Local energies for Rydberg atoms with blockade on a graph of six sites and eleven bonds

The bonds ⟨ij⟩ are 1–2, 1–3, 1–4, 2–4, 2–5, 3–4, 3–5, 3–6, 4–5, 4–6, 5–6. Each atom is 0 or 1 (excited, at energy δ), and bonded atoms are never both excited. Each allowed flip has amplitude −g. Enclose the lowest eigenvalue E₀ for
  (a) g = 3 on site 6, 2 on sites 3, 5 and 1 elsewhere; δ = −4 on sites 1, 2 and −2 elsewhere
  (b) g = 1; δ = 1
  (c) g = 2 on sites 1, 2, 4 and 1 elsewhere; δ = −3 on sites 1, 2, 4 and 4 elsewhere

Bounds are rounded outwards (lower ones down, upper ones up). Percentages come from the rounded numbers as printed.

(a) No off-diagonal element is positive, so by Perron–Frobenius some ground state is nonnegative and has every symmetry. Up to the site permutation (1 2)(3 5), the amplitudes (with their weights) are ψ₁ on 000000 (1), ψ₂ on 100000 (2), ψ₃ on 001000 (2), ψ₄ on 000100 (1), ψ₅ on 000001 (1), ψ₆ on 100010 (2), ψ₇ on 100001 (2). The weight w counts the configurations that share an amplitude. H is symmetric for the squared norm Σ wψ², and ⟨H⟩ = Σ wψ(Hψ)/Σ wψ². On the amplitudes, H acts as
  (Hψ)₁ = −2ψ₂ − 4ψ₃ − ψ₄ − 3ψ₅
  (Hψ)₂ = −ψ₁ − 4ψ₂ − 2ψ₆ − 3ψ₇
  (Hψ)₃ = −2ψ₁ − 2ψ₃ − ψ₆
  (Hψ)₄ = −ψ₁ − 2ψ₄
  (Hψ)₅ = −3ψ₁ − 2ψ₅ − 2ψ₇
  (Hψ)₆ = −2ψ₂ − ψ₃ − 6ψ₆
  (Hψ)₇ = −3ψ₂ − ψ₅ − 6ψ₇
The row sums are −10, −10, −5, −3, −7, −9, −10, so E₀ ≥ −10 (Gershgorin).

For any positive ψ, the lowest level is a weighted average of the entry-by-entry ratios Hψ/ψ, as the overlap of ψ with that nonnegative ground state shows. So the least ratio is a lower bound (Barta), while ⟨H⟩ is an upper bound. ψ = (2, 4, 1, 1, 2, 3, 4) gives Hψ = (−19, −36, −9, −4, −18, −27, −38), with ratios −9.5, −9, −9, −4, −9, −9, −9.5. The least gives E₀ ≥ −19/2 = −9.5, and ⟨H⟩ = (−38 − 288 − 18 − 4 − 36 − 162 − 304)/(4 + 32 + 2 + 1 + 4 + 18 + 32) = −850/93 ≤ −9.1397.

ψ = (6, 11, 3, 1, 6, 8, 12) gives Hψ = (−53, −102, −26, −8, −54, −73, −111), with ratios of about −8.83, −9.27, −8.67, −8, −9, −9.125, −9.25. The least gives E₀ ≥ −102/11 ≥ −9.2728, and ⟨H⟩ = (−318 − 2244 − 156 − 8 − 324 − 1168 − 2664)/(36 + 242 + 18 + 1 + 36 + 128 + 288) = −6882/749 ≤ −9.1882.

ψ = (25, 50, 12, 4, 26, 35, 55) gives Hψ = (−230, −460, −109, −33, −237, −322, −506), with ratios of about −9.2, −9.2, −9.08, −8.25, −9.12, −9.2, −9.2. The least gives E₀ ≥ −46/5 = −9.2, and ⟨H⟩ = (−5750 − 46000 − 2616 − 132 − 6162 − 22540 − 55660)/(625 + 5000 + 288 + 16 + 676 + 2450 + 6050) = −524/57 ≤ −9.1929.

Hence −9.2 ≤ E₀ ≤ −9.1929, a gap of 0.22% of the trial energy's depth below the best unsymmetrized configuration (at −6). Numerically (uncertified) E₀ ≈ −9.19322, so the lower bound has 95% of the slack.

(b) Now
  (Hψ)₁ = −2ψ₂ − 2ψ₃ − ψ₄ − ψ₅
  (Hψ)₂ = −ψ₁ + ψ₂ − ψ₆ − ψ₇
  (Hψ)₃ = −ψ₁ + ψ₃ − ψ₆
  (Hψ)₄ = −ψ₁ + ψ₄
  (Hψ)₅ = −ψ₁ + ψ₅ − 2ψ₇
  (Hψ)₆ = −ψ₂ − ψ₃ + 2ψ₆
  (Hψ)₇ = −ψ₂ − ψ₅ + 2ψ₇
The row sums are −6, −2, −1, 0, −2, 0, 0, so E₀ ≥ −6.

ψ = (5, 2, 2, 2, 2, 1, 1) gives Hψ = (−12, −5, −4, −3, −5, −2, −2), with ratios −2.4, −2.5, −2, −1.5, −2.5, −2, −2. The least gives E₀ ≥ −5/2 = −2.5, and ⟨H⟩ = (−60 − 20 − 16 − 6 − 10 − 4 − 4)/(25 + 8 + 8 + 4 + 4 + 2 + 2) = −120/53 ≤ −2.2641.

ψ = (19, 8, 7, 6, 8, 4, 4) gives Hψ = (−44, −19, −16, −13, −19, −7, −8), with ratios of about −2.32, −2.375, −2.29, −2.17, −2.375, −1.75, −2. The least gives E₀ ≥ −19/8 = −2.375, and ⟨H⟩ = (−836 − 304 − 224 − 78 − 152 − 56 − 64)/(361 + 128 + 98 + 36 + 64 + 32 + 32) = −1714/751 ≤ −2.2822.

ψ = (86, 36, 31, 27, 37, 16, 17) gives Hψ = (−198, −83, −71, −59, −83, −35, −39), with ratios of about −2.30, −2.31, −2.29, −2.19, −2.24, −2.19, −2.29. The least gives E₀ ≥ −83/36 ≥ −2.3056, and ⟨H⟩ = (−17028 − 5976 − 4402 − 1593 − 3071 − 1120 − 1326)/(7396 + 2592 + 1922 + 729 + 1369 + 512 + 578) ≤ −2.2861.

Hence −2.3056 ≤ E₀ ≤ −2.2861, a gap of 0.85% of the trial energy's depth below the best unsymmetrized configuration (at 0). Numerically E₀ ≈ −2.2864, so the lower bound has 98% of the slack.

(c) Now
  (Hψ)₁ = −4ψ₂ − 2ψ₃ − 2ψ₄ − ψ₅
  (Hψ)₂ = −2ψ₁ − 3ψ₂ − ψ₆ − ψ₇
  (Hψ)₃ = −ψ₁ + 4ψ₃ − 2ψ₆
  (Hψ)₄ = −2ψ₁ − 3ψ₄
  (Hψ)₅ = −ψ₁ + 4ψ₅ − 4ψ₇
  (Hψ)₆ = −ψ₂ − 2ψ₃ + ψ₆
  (Hψ)₇ = −ψ₂ − 2ψ₅ + ψ₇
The row sums are −9, −7, 1, −5, −1, −2, −2, so E₀ ≥ −9.

ψ = (5, 4, 1, 4, 1, 1, 1) gives Hψ = (−27, −24, −3, −22, −5, −5, −5), with ratios −5.4, −6, −3, −5.5, −5, −5, −5. The least gives E₀ ≥ −6, and ⟨H⟩ = (−135 − 192 − 6 − 88 − 5 − 10 − 10)/(25 + 32 + 2 + 16 + 1 + 2 + 2) = −5.575.

ψ = (20, 18, 3, 15, 4, 4, 4) gives Hψ = (−112, −102, −16, −85, −20, −20, −22), with ratios of about −5.6, −5.67, −5.33, −5.67, −5, −5, −5.5. The least gives E₀ ≥ −17/3 ≥ −5.6667, and ⟨H⟩ = (−2240 − 3672 − 96 − 1275 − 80 − 160 − 176)/(400 + 648 + 18 + 225 + 16 + 32 + 32) = −7699/1371 ≤ −5.6156.

ψ = (82, 74, 12, 63, 16, 15, 16) gives Hψ = (−462, −417, −64, −353, −82, −83, −90), with ratios of about −5.63, −5.64, −5.33, −5.60, −5.125, −5.53, −5.625. The least gives E₀ ≥ −417/74 ≥ −5.6352, and ⟨H⟩ = (−37884 − 61716 − 1536 − 22239 − 1312 − 2490 − 2880)/(6724 + 10952 + 288 + 3969 + 256 + 450 + 512) ≤ −5.6177.

Hence −5.6352 ≤ E₀ ≤ −5.6177, a gap of 0.67% of the trial energy's depth below the best unsymmetrized configuration (at −3). Numerically E₀ ≈ −5.6183, so the lower bound has 97% of the slack.